Delsarte–Yudin bounds for 7 pure states on ℂP⁴ with the Yukawa repulsion exp(−4r)/r

N = 7 pure states of a system with 5 levels act as classical particles. Unit vectors x and y have the distance r = √(1 − |⟨x,y⟩|²). The energy E sums exp(−4r)/r over all 21 pairs, and E₀ is its minimum.

Bounds are rounded outwards (lower ones down, upper ones up). Gaps come from the printed bounds.

Write exp(−4r)/r as f(t), with t = |⟨x,y⟩|². The zonal polynomials of ℂP⁴ are P₁ = (5t − 1)/4, P₂ = (21t² − 12t + 1)/10, P₃ = (84t³ − 84t² + 21t − 1)/20, P₄ = (330t⁴ − 480t³ + 216t² − 32t + 1)/35, … By the addition theorem, each structure factor S_k = 1 + (2/7) Σ_pairs P_k(t) is a sum of squares. For h = Σ c_k P_k,
E = 24.5 c₀ − 3.5 h(1) + Σ_pairs (f − h) + 3.5 Σ_(k≥1) c_k S_k,
so E₀ ≥ 24.5 c₀ − 3.5 h(1) if h ≤ f and c₁, c₂, … ≥ 0.

Where should h touch f? The uniform moments are ⟨t^j⟩ = 1/5, 1/15, … If S₁ to S_m vanished, a particle's 6 partners would have Σ t^j = 7⟨t^j⟩ − 1 = 2/5, −8/15, … up to j = m. Rule m, the Gauss or Radau quadrature for these sums, puts w partners at each root t of a polynomial. As f's derivatives are nonnegative, its Hermite interpolant there is an h ≤ f. Each has c_k ≥ 0, and proves E₀ ≥ 3.5 Σ w f. The last column is the rule's own 1 + Σ w P_(m+1)(t), which no real configuration can make negative. All entries are calculated from the unrounded t and w.
m | polynomial | t (w) | f(t) | lower bound | S_(m+1)
1 | 15t − 1 | 1/15 (6) | 0.02171 | 0.45596 | 1.2
At m = 2, the rule has a root outside (0, 1). Rule 1 has S₃ = 1.0, S₄ = 0.95, S₅ = 1.0, S₆ = 0.97, S₇ = 1.0, and nothing negative up to k = 12, so by duality those degrees add nothing.

The tangent at t = 0.07 is, to 6 decimals,
h = 0.021902 + 0.057198(t − 0.07)
= 0.017898 + 0.057198t
= 0.029338 + 0.045758 P₁.
Here f − h = (t − 0.07)² f⁽²⁾(ξ)/2 ≥ 0, h(1) = 0.075096 and E₀ ≥ 0.4559.

The best of 1000 numerical descents has, numerically, 2 kinds of site (5 + 2). Its pairs lie at t = 0.047 (×5), 0.056 (×10), 0.100 (×5), 0.118 (×1), where f = 0.02065, 0.02109, 0.02371, 0.02489 (at the unrounded t). Its verified energy gives 0.45596 ≤ E₀ ≤ 0.45762. Random positions average 0.8171, so the correlation energy (the amount that the upper bound saves) is 0.3595. Relative to the correlation energy, the gap is 0.46% at degree 1.

Of the remaining gap of 0.00166, Σ (f − h) supplies 65.2% (all shares are uncertified, and from unrounded values). Here the trial's pairs are assigned to the relaxed optimum's nearest shell in t:
r | partners, relaxed | partners, trial | share of gap
0.966 | 6.00 | 6 | 65.2%
The S_k supply 34.8%. Forbidding P_k at degree 1 adds the last column to the relative gap. A 0 means zero within the solvers' tolerance.
k | c_k | relaxed S_k | trial S_k | share of gap | loss
1 | 0.0453 | 0 | 0.0036 | 34.8% | 20%

No slack term can exceed the gap, so a ground state has every r ≥ 0.89 (by interval bounds on the last f − h; the trial's least is 0.939) and S₁ ≤ 0.00166/(3.5c₁) ≤ 0.011.